Inner projections for two electrons on a 4-sphere, with truncated Coulomb repulsion

Two electrons on the surface of a 4-sphere in ℝ⁵ have H = −½(∇₁² + ∇₂²) + V, with V = 8/(0.5 + r) along the chord r, for unit radius. E is the lowest level of symmetry ¹D°, whose states are functions of r times (x₁y₂ − x₂y₁)(z₁ − z₂) + (x₁z₂ − x₂z₁)(y₁ − y₂).

Bounds are rounded outwards (lower ones down, upper ones up). Gaps come from the printed numbers.

Write the state as f(r) times the free state with orbital momenta 1 and 2. On f, H = 7 + K + V, and means ⟨…⟩ have the weight r⁷(4 − r²)² on [0, 2]. Here Krᵏ = ¼k(k + 12) rᵏ − k(k + 6) rᵏ⁻², so Kr² = −16 + 7r² and Kr³ = −27r + (45/4)r³. Its levels are 0, 7, 16, … ⟨Krᵏ⟩ = 0 and ⟨r⟩ = 640/429 give ⟨r²⟩ = 16/7, ⟨r³⟩ = 512/143, ⟨r⁴⟩ = 40/7, ⟨r⁵⟩ = 2048/221, ⟨r⁶⟩ = 320/21 and ⟨r⁷⟩ = 8192/323.

Schwarz's inequality gives V ≥ |g⟩⟨g|/⟨g²/V⟩ for any g. Choosing g = (K − ε)f makes this weaker repulsion solvable: it lifts as many of K's levels above ε as the quadratic form G = ⟨fg⟩ + ⟨g²/V⟩ has negative directions. Try f = 1, with Kf = 0 and 1/V = (0.5 + r)/8:
⟨(0.5 + r)f²⟩ = ⟨1/2 + r⟩ = 1/2 + 640/429 = 1709/858.
So G = (1709/6864)ε² − ε, negative from 0 to 4.016. Hence E − 7 ≥ 4.016.

At ε = 4.044, one level must be lifted:
f = 1 + 0.28r² − 0.057r³
g = −8.524 + 1.539r + 0.82768r² − 0.410742r³
⟨fg⟩ ≈ ⟨−8.524 + 1.539r − 1.55904r² + 0.506046r³ + 0.1440274r⁴ − 0.16218552r⁵ + 0.023412294r⁶⟩ ≈ −8.302915
⟨g²/V⟩ ≈ ⟨4.541161 + 7.4425175r − 4.0134695r² − 0.87085041r³ + 1.1575405r⁴ − 0.11489658r⁵ − 0.074446423r⁶ + 0.021088624r⁷⟩ ≈ 8.302770.
G ≈ −0.000145 < 0, so E − 7 ≥ 4.044. Bazley's projection on 1, 2, 4, 8 and 16 of K's eigenfunctions gives 4.016, 4.0424, 4.044140, 4.04419708 and 4.044197821.

Building f from the first n of 1, r², r³, …, with Rayleigh–Ritz in the same, encloses E − 7. Gaps are relative to V's shift of this level, about 4.04.
n | lower | upper | gap | time
2 | 4.0424 | 4.0449 | 0.062% | 8 ms
3 | 4.04407 | 4.04423 | 0.0040% | 9 ms
4 | 4.044188 | 4.044200 | 0.00030% | 10 ms
6 | 4.044197734 | 4.044197832 | 2.4×10⁻⁶% | 30 ms
So, with Bazley's lower bound, 11.044197821 ≤ E ≤ 11.044197832.